The curvature of the energy in N for the spin-1/2 XXZ model on a graph of five sites and seven bonds

The bonds ⟨ij⟩ are 1–2, 1–3, 1–4, 2–3, 2–4, 3–4, 4–5. H = Σ J [Δ SᵢᶻSⱼᶻ − SᵢˣSⱼˣ − SᵢʸSⱼʸ], in the sector whose total Sᶻ is N below its maximum. With E(N) the lowest eigenvalue, is G = E(N + 1) + E(N − 1) − 2E(N) positive?
  (a) N = 2; J = 4; Δ = −2
  (b) N = 2; J = 4; Δ = 3
  (c) N = 2; J = 8 on 4–5 and 4 elsewhere; Δ = 4

Bounds are rounded outwards (lower ones down, upper ones up). Percentages come from the rounded numbers as printed.

(a) Take N = 1. No off-diagonal element is positive, so by Perron–Frobenius some ground state is nonnegative and has every symmetry. Up to the site permutations (1 2 3) and (1 2), the amplitudes (with their weights) are ψ₁ on ↓↑↑↑↑ (3), ψ₂ on ↑↑↑↓↑ (1), ψ₃ on ↑↑↑↑↓ (1). The weight w counts the configurations that share an amplitude. H is symmetric for the squared norm Σ wψ², and ⟨H⟩ = Σ wψ(Hψ)/Σ wψ². On the amplitudes, H acts as
  (Hψ)₁ = −6ψ₁ − 2ψ₂
  (Hψ)₂ = −6ψ₁ + 2ψ₂ − 2ψ₃
  (Hψ)₃ = −2ψ₂ − 10ψ₃
For any positive ψ, the lowest level is a weighted average of the entry-by-entry ratios Hψ/ψ, as the overlap of ψ with that nonnegative ground state shows. So the least ratio is a lower bound (Barta), while ⟨H⟩ is an upper bound. ψ = (3, 6, 28) gives Hψ = (−30, −62, −292), with ratios of about −10, −10.33, −10.43. The least gives E(1) ≥ −73/7 ≥ −10.4286, and ⟨H⟩ = (−270 − 372 − 8176)/(27 + 36 + 784) = −8818/847 ≤ −10.4108.

Take N = 2. The amplitudes (with their weights) are ψ₁ on ↓↓↑↑↑ (3), ψ₂ on ↓↑↑↓↑ (3), ψ₃ on ↓↑↑↑↓ (3), ψ₄ on ↑↑↑↓↓ (1). Now
  (Hψ)₁ = −2ψ₁ − 4ψ₂
  (Hψ)₂ = −4ψ₁ + 2ψ₂ − 2ψ₃
  (Hψ)₃ = −2ψ₂ − 2ψ₃ − 2ψ₄
  (Hψ)₄ = −6ψ₃ − 2ψ₄
ψ = (1, 1, 2, 3) gives Hψ = (−6, −6, −12, −18), and the ratios are all equal, so E(2) = −6.

Take N = 3. The amplitudes (with their weights) are ψ₁ on ↓↓↓↑↑ (1), ψ₂ on ↓↓↑↓↑ (3), ψ₃ on ↓↓↑↑↓ (3), ψ₄ on ↓↑↑↓↓ (3). Now
  (Hψ)₁ = −2ψ₁ − 6ψ₂
  (Hψ)₂ = −2ψ₁ − 2ψ₂ − 2ψ₃
  (Hψ)₃ = −2ψ₂ + 2ψ₃ − 4ψ₄
  (Hψ)₄ = −4ψ₃ − 2ψ₄
ψ = (3, 2, 1, 1) gives Hψ = (−18, −12, −6, −6), and the ratios are all equal, so E(3) = −6.

Hence G ≥ −6 − 10.4286 − 2·(−6) = −4.4286 and G ≤ −6 − 10.4108 − 2·(−6) = −4.4108, a range of 0.40% of the uncertified numerical value −4.413. So G < 0, and N = 2 minimizes E − μN at no chemical potential μ.

(b) Take N = 1. Up to the site permutations (1 2 3) and (1 2), the amplitudes (with their weights) are ψ₁ on ↓↑↑↑↑ (3), ψ₂ on ↑↑↑↓↑ (1), ψ₃ on ↑↑↑↑↓ (1). Now
  (Hψ)₁ = −ψ₁ − 2ψ₂
  (Hψ)₂ = −6ψ₁ − 3ψ₂ − 2ψ₃
  (Hψ)₃ = −2ψ₂ + 15ψ₃
ψ = (8, 19, 2) gives Hψ = (−46, −109, −8), with ratios of about −5.75, −5.74, −4. The least gives E(1) ≥ −23/4 = −5.75, and ⟨H⟩ = (−1104 − 2071 − 16)/(192 + 361 + 4) = −3191/557 ≤ −5.7289.

Take N = 2. The amplitudes (with their weights) are ψ₁ on ↓↓↑↑↑ (3), ψ₂ on ↓↑↑↓↑ (3), ψ₃ on ↓↑↑↑↓ (3), ψ₄ on ↑↑↑↓↓ (1). Now
  (Hψ)₁ = −7ψ₁ − 4ψ₂
  (Hψ)₂ = −4ψ₁ − 13ψ₂ − 2ψ₃
  (Hψ)₃ = −2ψ₂ − 7ψ₃ − 2ψ₄
  (Hψ)₄ = −6ψ₃ + 3ψ₄
ψ = (11, 23, 6, 2) gives Hψ = (−169, −355, −92, −30), with ratios of about −15.36, −15.43, −15.33, −15. The least gives E(2) ≥ −355/23 ≥ −15.4348, and ⟨H⟩ = (−5577 − 24495 − 1656 − 60)/(363 + 1587 + 108 + 4) ≤ −15.4161.

Take N = 3. The amplitudes (with their weights) are ψ₁ on ↓↓↓↑↑ (1), ψ₂ on ↓↓↑↓↑ (3), ψ₃ on ↓↓↑↑↓ (3), ψ₄ on ↓↑↑↓↓ (3). Now
  (Hψ)₁ = 3ψ₁ − 6ψ₂
  (Hψ)₂ = −2ψ₁ − 7ψ₂ − 2ψ₃
  (Hψ)₃ = −2ψ₂ − 13ψ₃ − 4ψ₄
  (Hψ)₄ = −4ψ₃ − 7ψ₄
ψ = (2, 6, 23, 11) gives Hψ = (−30, −92, −355, −169), with ratios of about −15, −15.33, −15.43, −15.36. The least gives E(3) ≥ −355/23 ≥ −15.4348, and ⟨H⟩ = (−60 − 1656 − 24495 − 5577)/(4 + 108 + 1587 + 363) ≤ −15.4161.

Hence G ≥ −15.4348 − 5.75 − 2·(−15.4161) = 9.6474 and G ≤ −15.4161 − 5.7289 − 2·(−15.4348) = 9.7246, a range of 0.80% of the numerical value 9.686. So G > 0, and at any chemical potential μ strictly between −9.6661 and −0.0187, E − μN is lower at N = 2 than at 1 or 3.

(c) Take N = 1. Up to the site permutations (1 2 3) and (1 2), the amplitudes (with their weights) are ψ₁ on ↓↑↑↑↑ (3), ψ₂ on ↑↑↑↓↑ (1), ψ₃ on ↑↑↑↑↓ (1). Now
  (Hψ)₁ = 4ψ₁ − 2ψ₂
  (Hψ)₂ = −6ψ₁ − 8ψ₂ − 4ψ₃
  (Hψ)₃ = −4ψ₂ + 16ψ₃
ψ = (3, 19, 3) gives Hψ = (−26, −182, −28), with ratios of about −8.67, −9.58, −9.33. The least gives E(1) ≥ −182/19 ≥ −9.5790, and ⟨H⟩ = (−234 − 3458 − 84)/(27 + 361 + 9) = −3776/397 ≤ −9.5113.

Take N = 2. The amplitudes (with their weights) are ψ₁ on ↓↓↑↑↑ (3), ψ₂ on ↓↑↑↓↑ (3), ψ₃ on ↓↑↑↑↓ (3), ψ₄ on ↑↑↑↓↓ (1). Now
  (Hψ)₁ = −4ψ₁ − 4ψ₂
  (Hψ)₂ = −4ψ₁ − 20ψ₂ − 4ψ₃
  (Hψ)₃ = −4ψ₂ − 12ψ₃ − 2ψ₄
  (Hψ)₄ = −6ψ₃ + 8ψ₄
ψ = (7, 32, 13, 3) gives Hψ = (−156, −720, −290, −54), with ratios of about −22.29, −22.5, −22.31, −18. The least gives E(2) ≥ −45/2 = −22.5, and ⟨H⟩ = (−3276 − 69120 − 11310 − 162)/(147 + 3072 + 507 + 9) ≤ −22.4546.

Take N = 3. The amplitudes (with their weights) are ψ₁ on ↓↓↓↑↑ (1), ψ₂ on ↓↓↑↓↑ (3), ψ₃ on ↓↓↑↑↓ (3), ψ₄ on ↓↑↑↓↓ (3). Now
  (Hψ)₁ = 8ψ₁ − 6ψ₂
  (Hψ)₂ = −2ψ₁ − 12ψ₂ − 4ψ₃
  (Hψ)₃ = −4ψ₂ − 20ψ₃ − 4ψ₄
  (Hψ)₄ = −4ψ₃ − 4ψ₄
ψ = (3, 13, 32, 7) gives Hψ = (−54, −290, −720, −156), with ratios of about −18, −22.31, −22.5, −22.29. The least gives E(3) ≥ −45/2 = −22.5, and ⟨H⟩ = (−162 − 11310 − 69120 − 3276)/(9 + 507 + 3072 + 147) ≤ −22.4546.

Hence G ≥ −22.5 − 9.579 − 2·(−22.4546) = 12.8302 and G ≤ −22.4546 − 9.5113 − 2·(−22.5) = 13.0341, a range of 1.6% of the numerical value 12.942. So G > 0, and at any chemical potential μ strictly between −12.8756 and −0.0454, E − μN is lower at N = 2 than at 1 or 3.